Li₄He¹³⁺ as a trigonal bipyramid: a lower bound from the local energy, built term by term

An electron moves around these fixed nuclei, with positions (x, y, z) in bohr:
  1: charge 2 at (0.81, 0, 0)
  2: charge 3 at (−0.23, 0.6, 0)
  3: charge 3 at (−0.23, −0.6, 0)
  4: charge 3 at (0.12, 0, 0.98)
  5: charge 3 at (0.12, 0, −0.98)
E is the ground-state energy. In atomic units, without the constant repulsion between the nuclei, H = −∇²/2 + V, where V is the sum over the nuclei of −(charge)/(distance from the nucleus). Write Δ for ∇².
A variational calculation with many Gaussians gives E ≈ −15.056 (computed). The task is to prove a lower bound without a basis set.

Terms that are alike share a coefficient, and are written as sums:
  Σ is over all the nuclei
  Σ_A is over nucleus 1
  Σ_B is over nuclei 2 and 3
  Σ_C is over nuclei 4 and 5
  Σ_K is over the pairs (1, 2) and (1, 3), 1.2 apart
  Σ_L is over the pairs (1, 4) and (1, 5), 1.2 apart
  Σ_N is over the pairs (2, 4), (2, 5), (3, 4) and (3, 5), 1.2 apart
  Σ_T is over the triple (1, 2, 3)
  Σ_U is over the triples (1, 2, 4), (1, 2, 5), (1, 3, 4) and (1, 3, 5)
Inside a sum, a, b and d are the electron's distances from the first, second and third nucleus. So |∇a| = 1 and Δa = 2/a, and c = ∇a·∇b is the cosine of the angle between the directions to the two nuclei. Also r² = x² + y² + z².

The local energy of φ = exp(−S) is
  W = Hφ/φ = V + ΔS/2 − |∇S|²/2.
For any state ψ, integration by parts gives ⟨ψ|H − W|ψ⟩ = ∫|∇ψ − ψ∇φ/φ|²/2 ≥ 0, so E ≥ inf W (Barta's inequality). Here S must be finite inside the region. It may have cusps, but no kink across a surface, which would add a delta function to W. W is concave in the coefficients of S, so optimizing them is a convex problem with one constraint for each configuration, and only a few constraints are active. Adding a multiple of f to S changes W at the rate Δf/2 − ∇S·∇f. It can raise the best bound by at most its coefficient times the sum of these rates, weighted by the active constraints' Lagrange multipliers. Limits are for ε → 0⁺. Where W diverges, the constraint is that its leading coefficient is not negative, and the rates are those of that coefficient. The rates use the printed coefficients. Multipliers and optimized values are only computed. The multipliers add up to 1, apart from those where W diverges, and negligible ones are left out. “Proved” means that W ≥ the bound was verified for all configurations by interval arithmetic on boxes, with 1/r as a coordinate far away, and with each pole bounded through its coefficient. Proved bounds are rounded down, and the gaps and their percentages come from the bounds and E as printed.

Start with S = α Σ_A(a) + β Σ_B(a) + γ Σ_C(a), a product of orbitals on all the nuclei. W's poles at the nuclei must not be negative, so α ≥ 2, β ≥ 3 and γ ≥ 3. But far away all the ∇a are parallel, so |∇S|² tends to at least 196, and the best bound is only −98. S needs each cusp only near its own nucleus.

Each new term comes from a scan of simple ones, with additive constants sized from the variational calculation. Every candidate in turn is added, with all the coefficients roughly optimized, and one is picked by how close its bound comes to the computed E, with a penalty for a long formula. The other candidates shown are sampled afterwards, favouring those that gain, but leaving out any that beat it or nearly tie. Pairs of the candidates shown are tried too, though some may be skipped. A pair is kept only if it looks clearly better than those tried that include the term picked and have no tiny coefficient. The search also tries dropping a term that it added earlier, or changing any additive constant in it. These tries are reported only when they are adopted.

Round 1. About 340 candidates are tried for a term δf, including these:
  f = Σ_L((a − b)²/(a + b)²), Δf = Σ_L(4(a − b)/(a(a + b)²) − 4(a − b)/(b(a + b)²) + 4(1 − c)/(a + b)² − 4(a − b)²/(a(a + b)³) − 4(a − b)²/(b(a + b)³) + 12(1 + c)(a − b)²/(a + b)⁴).
  f = ln(Σ(exp(−2.5a))), for which, with m for the sum, ∇m = Σ((−2.5 exp(−2.5a))∇a), Δm = Σ((6.25 − 5/a) exp(−2.5a)) and Δf = Δm/m − |∇m|²/m².
  f = ln(1 + r²), Δf = 6/(1 + r²) − 4r²/(1 + r²)².
  f = Σ_A(ln(2 + a)), Δf = Σ_A(2/(a(2 + a)) − 1/(2 + a)²).
  f = Σ_A(ln(0.5 + a)), Δf = Σ_A(2/(a(0.5 + a)) − 1/(0.5 + a)²).
With all the coefficients optimized again:
  f | best δ | bound
  Σ_L((a − b)²/(a + b)²) | −2.3 | −30.8
  ln(Σ(exp(−2.5a))) | −1.3 | −15.9
  ln(1 + r²) | no gain (meaning under about 1% of what is left to gain)
  Σ_A(ln(2 + a)) | 15 | −62.7
  Σ_A(ln(0.5 + a)) | 1.9 | −63.6
Keep ln(Σ(exp(−2.5a))), so that S = α Σ_A(a) + β Σ_B(a) + γ Σ_C(a) + δ ln(Σ(exp(−2.5a))).
With δ = −1.35, γ = 0.11, β = 0.4 and α = 0.1, E ≥ −15.94 is proved, which leaves a gap of 0.88 to the computed E.
At the optimum, the active constraints are:
  (1) (0.04, 0, 0.12), 0.67 from nuclei 2 and 3: multiplier 0.6
  (2) (−0.21, 0.86, 0), 0.26 from nucleus 2: multiplier 0.35
  (3) (0.14, 0, 1.07), 0.092 from nucleus 4: multiplier 0.05

Round 2. About 330 candidates are tried for a term ηf, including these:
  f = Σ_L(ln(a + b)), Δf = Σ_L(2/(a(a + b)) + 2/(b(a + b)) − 2(1 + c)/(a + b)²).
  f = Σ_K(ln(1 + (a − b)²)), Δf = Σ_K(4(a − b)/(a(1 + (a − b)²)) − 4(a − b)/(b(1 + (a − b)²)) + 4(1 − c)/(1 + (a − b)²) + 8(a − b)²(c − 1)/(1 + (a − b)²)²).
  f = Σ_K(ab/(0.2 + a + b)), Δf = Σ_K(2a/(b(0.2 + a + b)) + 2b/(a(0.2 + a + b)) + 2c/(0.2 + a + b) − 2a(2 + c)/(0.2 + a + b)² − 2b(2 + c)/(0.2 + a + b)² + 4ab(1 + c)/(0.2 + a + b)³).
  f = ln(Σ_A(exp(−4a)) + 0.7 Σ_B(exp(−4a)) + Σ_C(exp(−4a))).
  f = Σ_T(1/(a + b + d)).
  f = Σ_K(ab/(2 + a + b)), Δf = Σ_K(2a/(b(2 + a + b)) + 2b/(a(2 + a + b)) + 2c/(2 + a + b) − 2a(2 + c)/(2 + a + b)² − 2b(2 + c)/(2 + a + b)² + 4ab(1 + c)/(2 + a + b)³).
With all the coefficients optimized again:
  f | rates at (1), (2), (3) | weighted sum | best η | bound
  Σ_L(ln(a + b)) | 2.15, −3.42, 0.199 | 0.10 | no gain
  Σ_K(ln(1 + (a − b)²)) | 5.3, −1.4, 1.7 | 2.8 | 0.093 | −15.74
  Σ_K(ab/(0.2 + a + b)) | 0.54, −2.0, −2.8 | −0.52 | −0.74 | −15.62
  ln(Σ_A(exp(−4a)) + 0.7 Σ_B(exp(−4a)) + Σ_C(exp(−4a))) | 2.6, 2.1, −25 | 1.0 | 0.27 | −15.65
  Σ_T(1/(a + b + d)) | −0.89, 0.89, 0.68 | −0.19 | −0.51 | −15.86
  Σ_K(ab/(2 + a + b)) | 0.58, −1.3, −2.2 | −0.22 | −1.3 | −15.70
Keep Σ_K(ab/(0.2 + a + b)), so that S = α Σ_A(a) + β Σ_B(a) + γ Σ_C(a) + δ ln(Σ(exp(−2.5a))) + η Σ_K(ab/(0.2 + a + b)).
With η = −0.7, δ = −1.42, γ = −0.04, β = 0.64 and α = 0.39, E ≥ −15.65 is proved, which leaves a gap of 0.59.
At the optimum, the active constraints are:
  (1) (0.19, 0.65, 0.31), 0.52 from nucleus 2: multiplier 0.52
  (2) (−0.2, 0, 0.3), 0.67 from nuclei 2 and 3: multiplier 0.39
  (3) (−0.25, 0.7, 0), 0.10 from nucleus 2: multiplier 0.07
  (4) (0.16, 0, 1.06), 0.089 from nucleus 4: multiplier 0.02
  (5) (ε − 0.23, 0.6, 0), on nucleus 2: εW → β − 2.09δ + 0.857η − 3 (to three digits), multiplier 0.18

Round 3. About 320 candidates are tried for a term ζf, including these:
  f = Σ_K(ln(a + b)), Δf = Σ_K(2/(a(a + b)) + 2/(b(a + b)) − 2(1 + c)/(a + b)²).
  f = Σ_C(ln(0.3 + a²)), Δf = Σ_C(6/(0.3 + a²) − 4a²/(0.3 + a²)²).
  f = ln(1.5 Σ_A(exp(−3a)) + Σ_B(exp(−3a)) + Σ_C(exp(−3a))).
  f = ln(5 Σ_A(exp(−6a)) + Σ_B(exp(−6a)) + Σ_C(exp(−6a))).
  f = Σ_T(ln(a + b + d)).
  f = Σ_U(1/(a + b + d)).
  f = ln(Σ_A(exp(−3a)) + 0.7 Σ_B(exp(−3a)) + Σ_C(exp(−3a))).
With all the coefficients optimized again:
  f | rates at (1), (2), (3), (4), (5) | weighted sum | best ζ | bound
  Σ_K(ln(a + b)) | −1.3, 0.51, −0.62, −4.1, 0.83 | −0.45 | −0.18 | −15.59
  Σ_C(ln(0.3 + a²)) | −1.5, 2.0, −5.2, 3.8, 0 | −0.29 | no gain
  ln(1.5 Σ_A(exp(−3a)) + Σ_B(exp(−3a)) + Σ_C(exp(−3a))) | 3.4, 1.0, −14, −18, −2.7 | 0.33 | 0.72 | −15.45
  ln(5 Σ_A(exp(−6a)) + Σ_B(exp(−6a)) + Σ_C(exp(−6a))) | 11, 10, −34, −41, −6.0 | 5.3 | 0.028 | −15.53
  Σ_T(ln(a + b + d)) | −0.92, 0.73, −0.37, −2.2, 0.42 | −0.19 | −0.11 | −15.61
  Σ_U(1/(a + b + d)) | 0.98, −0.39, 1.4, 1.0, −0.35 | 0.41 | 0.14 | −15.59
  ln(Σ_A(exp(−3a)) + 0.7 Σ_B(exp(−3a)) + Σ_C(exp(−3a))) | 3.5, 0.93, −14, −19, −2.6 | 0.35 | 1.2 | −15.43
Keep ln(Σ_A(exp(−3a)) + 0.7 Σ_B(exp(−3a)) + Σ_C(exp(−3a))), so that S = α Σ_A(a) + β Σ_B(a) + γ Σ_C(a) + δ ln(Σ(exp(−2.5a))) + η Σ_K(ab/(0.2 + a + b)) + ζ ln(Σ_A(exp(−3a)) + 0.7 Σ_B(exp(−3a)) + Σ_C(exp(−3a))).
With ζ = 1.2, η = −0.72, δ = −3.08, γ = 0.09, β = 0.36 and α = 0.24, E ≥ −15.44 is proved, which leaves a gap of 0.38.
At the optimum, the active constraints are:
  (1) (−0.21, 0, 0.47), 0.61 from nucleus 4: multiplier 0.39
  (2) (0.17, 0, 0.21), 0.67 from nucleus 1: multiplier 0.22
  (3) (0.48, 0, 0.95), 0.36 from nucleus 4: multiplier 0.21
  (4) (−0.29, 0.75, 0), 0.16 from nucleus 2: multiplier 0.18

Round 4. About 310 candidates are tried for a term κf, including these:
  f = Σ_L(ab/(a + b)), Δf = Σ_L(2a/(b(a + b)) + 2b/(a(a + b)) + 2c/(a + b) − 2a(2 + c)/(a + b)² − 2b(2 + c)/(a + b)² + 4ab(1 + c)/(a + b)³).
  f = ln(Σ_A(exp(−6a)) + Σ_B(exp(−6a)) + 0.1 Σ_C(exp(−6a))).
  f = Σ_U(ln(a + b + d)).
  f = ln(Σ_A(exp(−6a)) + 5 Σ_B(exp(−6a)) + Σ_C(exp(−6a))).
  f = Σ_N(b/(2 + a)), Δf = Σ_N(2/(b(2 + a)) − 2b/(a(2 + a)²) − 2c/(2 + a)² + 2b/(2 + a)³).
One more from the sample is left out, because its weighted sum of rates is unreliable.
With all the coefficients optimized again:
  f | rates at (1), (2), (3), (4) | weighted sum | best κ | bound
  Σ_L(ab/(a + b)) | 0.14, 1.1, −0.49, −2.4 | −0.24 | −0.061 | −15.41
  ln(Σ_A(exp(−6a)) + Σ_B(exp(−6a)) + 0.1 Σ_C(exp(−6a))) | 9.5, 8.4, 8.6, −13 | 5.0 | 0.025 | −15.36
  Σ_U(ln(a + b + d)) | 0.62, 5.9, −3.0, −6.9 | −0.33 | −0.039 | −15.42
  ln(Σ_A(exp(−6a)) + 5 Σ_B(exp(−6a)) + Σ_C(exp(−6a))) | 10, 9.4, 3.5, −13 | 4.4 | 0.020 | −15.38
  Σ_N(b/(2 + a)) | 0.789, 1.25, −0.296, −3.40 | −0.091 | −0.24 | −15.41
Keep ln(Σ_A(exp(−6a)) + Σ_B(exp(−6a)) + 0.1 Σ_C(exp(−6a))), so that S = α Σ_A(a) + β Σ_B(a) + γ Σ_C(a) + δ ln(Σ(exp(−2.5a))) + η Σ_K(ab/(0.2 + a + b)) + ζ ln(Σ_A(exp(−3a)) + 0.7 Σ_B(exp(−3a)) + Σ_C(exp(−3a))) + κ ln(Σ_A(exp(−6a)) + Σ_B(exp(−6a)) + 0.1 Σ_C(exp(−6a))).
With κ = 0.024, ζ = 1.1, η = −0.74, δ = −2.99, γ = −0.06, β = 0.45 and α = 0.33, E ≥ −15.37 is proved, which leaves a gap of 0.31.

So far, S = 0.33 Σ_A(a) + 0.45 Σ_B(a) − 0.06 Σ_C(a) − 2.99 ln(Σ(exp(−2.5a))) − 0.74 Σ_K(ab/(0.2 + a + b)) + 1.1 ln(Σ_A(exp(−3a)) + 0.7 Σ_B(exp(−3a)) + Σ_C(exp(−3a))) + 0.024 ln(Σ_A(exp(−6a)) + Σ_B(exp(−6a)) + 0.1 Σ_C(exp(−6a)))
gives E ≥ −15.37. The gap is 2.1% of the binding energy, −E.

The search went further. Those steps are left out, as each gained little or was not proved, but they did lead to a better bound. The best one proved is E ≥ −15.3, which leaves a gap of 0.24, and comes from
  S = 0.537 Σ_A(a) + 0.551 Σ_B(a) − 0.11 Σ_C(a) − 2.996 ln(Σ(exp(−2.5a))) − 0.8 Σ_K(ab/(0.2 + a + b)) + 1.1 ln(Σ_A(exp(−3a)) + 0.7 Σ_B(exp(−3a)) + Σ_C(exp(−3a))) + 0.02 ln(Σ_A(exp(−6a)) + Σ_B(exp(−6a)) + 0.1 Σ_C(exp(−6a))) − 0.13 Σ_K(ln(a + b)) + 0.02y²/(0.3 + r²)².